Bound states of a network with seven attractive vertices and three leads

The wires are AB, FH of length 1; EG, FG, FI of length 2; AC, BE, CD, CF of length 3. Half-infinite leads start at C (two of them) and F. A continuous ψ has the energy ∫ψ′² + Σαψ(vertex)², with α = −2 at D, F and I; α = −1 at B, E, G and H; α = 1 at A and C. Count the levels λ = −κ² below the continuum, and bound them.

Bounds on λ and κ are rounded outwards (lower ones down, upper ones up), and for the supersolution κ coth κℓ is rounded down and κ/sinh κℓ up. Percentages and factors come from the printed bounds, and are rounded up.

For given vertex values, named after the vertices, the least energy is approached with ψ linear on the wires and nearly constant on the leads:

7A²/3 + B²/3 + 2C² − 5D²/3 − E²/6 + F²/3 − 3I²/2 − 2AB − 2AC/3 − 2BE/3 − 2CD/3 − 2CF/3 − EG − FG − 2FH − FI
= −(5/3)(D + C/5)² − (3/2)(I + F/3)² + (7/3)(A − 3B/7 − C/7)² − (2/21)(B + 3C/2 + 7E/2)² + (67/30)(C + 15E/67 − 10F/67)² + (119/134)(E + 10F/119 − 67G/119)² − (67/238)(G + 109F/67)² + (239/201)(F − 201H/239)² − (201/239)H².

With five negative squares, there are exactly five negative levels.

Cutting every wire at its midpoint lowers all levels, and forcing ψ = 0 at a vertex's neighbours raises the lowest. Either way, each attractive vertex is left at the centre of a star, whose κ solves one equation.

vertex | cut star | pinned star
B | κ[tanh(κ/2) + tanh(3κ/2)] = 1, κ ≤ 0.816 | unbound: Σ1/ℓ = 4/3 ≥ 1
D | κ[tanh(3κ/2)] = 2, κ ≤ 2.01 | κ[coth(3κ)] = 2, κ ≥ 1.99
E | κ[tanh(κ) + tanh(3κ/2)] = 1, κ ≤ 0.714 | κ[coth(2κ) + coth(3κ)] = 1, κ ≥ 0.323
F | κ[1 + tanh(κ/2) + 2 tanh(κ) + tanh(3κ/2)] = 2, κ ≤ 0.633 | unbound: Σ1/ℓ = 7/3 ≥ 2
G | κ[2 tanh(κ)] = 1, κ ≤ 0.772 | unbound: Σ1/ℓ = 1 ≥ 1
H | κ[tanh(κ/2)] = 1, κ ≤ 1.544 | unbound: Σ1/ℓ = 1 ≥ 1
I | κ[tanh(κ)] = 2, κ ≤ 2.066 | κ[coth(2κ)] = 2, κ ≥ 1.99

So −4.27 ≤ λ₁ ≤ −3.96.

For given vertex values, the least energy plus κ²∫ψ² is a quadratic form. Its matrix Q has the diagonal α + κ×(leads) + Σκ coth κℓ and the off-diagonals −κ/sinh κℓ. At κ = 2.01, (κ coth κℓ, κ/sinh κℓ) is (2.083, 0.549) for ℓ = 1; (2.011, 0.073) for ℓ = 2; (2.010, 0.010) for ℓ = 3. Rounded down and applied to (1, 1, 1, 20, 1, 1, 1, 1, 7), Q gives

A: 5.093×1 − 0.549×1 − 0.010×1 = 4.534
B: 3.093×1 − 0.549×1 − 0.010×1 = 2.534
C: 11.050×1 − 0.010×(1 + 20 + 1) = 10.83
D: 0.010×20 − 0.010×1 = 0.19
E: 3.021×1 − 0.010×1 − 0.073×1 = 2.938
F: 8.125×1 − 0.010×1 − 0.073×(1 + 7) − 0.549×1 = 6.982
G: 3.022×1 − 0.073×(1 + 1) = 2.876
H: 1.083×1 − 0.549×1 = 0.534
I: 0.011×7 − 0.073×1 = 0.004

Such a positive vector with no negative row (a supersolution) makes Q positive semidefinite, so λ₁ ≥ −4.0401. In general Q has one negative pivot for each level below −κ². Take the pivots from A to I.

At κ = 2 they are 5.07, 3.01, 11.0, 1.6×10⁻⁵, 3.00, 8.08, 3.00, 1.04, 0.00065, and at 1.999 the negative ones are D's −0.00098 and I's −0.00034, so −4.0000 ≤ λ₁, λ₂ ≤ −3.9960.
At κ = 0.906 they are 3.17, 0.932, 5.55, −1.09, 0.854, 2.99, 0.772, −0.0069, 0.167, and at 0.905 the negative ones are D's −1.1, H's −0.0080 and I's −0.0040, so −0.8209 ≤ λ₃ ≤ −0.8190.
At κ = 0.623 they are 2.78, 0.463, 4.18, −1.36, 0.305, 1.86, −0.113, 8.6×10⁻⁵, −33.5, and at 0.622 the negative ones are D's −1.4, G's −0.12, H's −0.017 and I's −1.1, so −0.3882 ≤ λ₄ ≤ −0.3868.
At κ = 0.214 they are 2.39, −0.018, 3.43, −1.65, 3.81, 0.630, −0.338, 0.0086, −1.47, and at 0.213 the negative ones are B's −0.019, D's −1.7, G's −0.34, H's −0.0023 and I's −1.4, so −0.04580 ≤ λ₅ ≤ −0.04536.

Against those upper bounds, κ² of the deepest cut stars overstates the binding energies by at most 6.9%, 1.2%, a factor of 3.0, 73% and a factor of 14, and the supersolution, with κ set just above the numerical ground state's, overstates the first by at most 1.2%.